Particular solutions in a convex hexagon

The vertices are A(0, 0), B(1, 0), C(6, 1), D(6, 4), E(5, 5) and F(0, 5), anticlockwise. Enclose the lowest eigenvalues of the continuum −∇² with hard walls.

Bounds are rounded outwards (lower ones down, upper ones up), and the relative error ε is rounded up.

In polar coordinates about a corner, with θ = 0 on the next side and continuous across the polygon, write [ν] = J_ν(0.866r) sin νθ. If ν is a multiple of 180°/angle, this vanishes on both adjacent sides. The sum u of the terms below solves −∇²u = 0.866²u exactly, and is fitted to be small on the walls. Every fit starts from an accurate finite-element estimate of the level.

corner | angle | terms | r, θ at (3, 2.5) | value there
A | 90° | −4.44[2] − 0.6[4] | 3.905, 39.8° | −2.099
B | 168.69° | 0.33[1.067] + 3.13[2.134] − 2.48[3.201] | 3.202, 40.0° | 1.071
C | 101.31° | −0.41[1.777] − 0.95[3.553] | 3.354, 63.4° | −0.064
D | 135° | 0.95[4/3] − 1.06[8/3] − 2.17[4] | 3.354, 71.6° | 0.766
E | 135° | 0.99[4/3] − 1.23[8/3] | 3.202, 51.3° | 0.170
F | 90° | 2.49[2] | 3.905, 50.2° | 1.155

side | u at its midpoint, corner by corner | proved bound on its size along the side
AB | 0.0244 + 0.1865 − 0.3407 + 0.1308 = 0.0010 | 0.0031
BC | −0.650 + 0.304 + 0.165 + 0.165 = −0.016 | 0.029
CD | 0.2524 − 0.5246 + 0.5516 − 0.2731 = 0.0063 | 0.019
DE | 1.097 − 0.985 − 0.147 + 0.055 = 0.020 | 0.021
EF | −0.1420 + 0.8724 − 0.2502 − 0.4710 = 0.0092 | 0.013
FA | −0.2814 + 0.4137 + 0.3604 − 0.4921 = 0.0006 | 0.013

On the disc of radius 2.05 about (3, 2.5), the angular mean of u is 0.999 J₀(0.866r), whose square integrates to 0.999²π×2.05²(J₀² + J₁²), with J₀ = 0.354 and J₁ = 0.581 at the rim. So ‖u‖ ≥ 2.46. Then ε = (wall maximum)√area/‖u‖ ≤ 0.029√27/2.46 ≤ 0.062, and Moler–Payne puts a level between 0.866²/(1 ± ε), in [0.706, 0.800]. It is λ₁, since finite elements prove λ₂ ≥ 1.57. Longer sums, with the wavenumber refitted, give:

terms | relative error ε | lower | upper | time
16 | 0.017 | 0.737 | 0.764 | 0.2 s
24 | 0.00070 | 0.7498 | 0.7509 | 0.3 s
32 | 5.3×10⁻⁵ | 0.750335 | 0.750416 | 0.4 s
40 | 1.1×10⁻⁵ | 0.750367 | 0.750384 | 0.4 s
48 | 1.7×10⁻⁶ | 0.7503744 | 0.7503770 | 0.5 s

With one corner left out and all 32 terms placed at the others, ε is 0.015 without E (ν = 4/3), 0.011 without D (ν = 4/3), 0.0057 without B (ν = 1.067), 0.0034 without C (ν = 1.777), 5.7×10⁻⁵ without A (ν = 2) and 5.1×10⁻⁵ without F (ν = 2).

Higher levels are enclosed in the same way, and numbered by finite-element bounds on their neighbours.

level | the one before ≤ | the next ≥ | ε, 48 terms | enclosure
2 | 0.751 | 2.12 | 7.0×10⁻⁶ | 1.586331 to 1.586354
3 | 1.59 | 2.89 | 1.6×10⁻⁵ | 2.145477 to 2.145547
4 | 2.15 | 3.03 | 1.2×10⁻⁵ | 2.943043 to 2.943115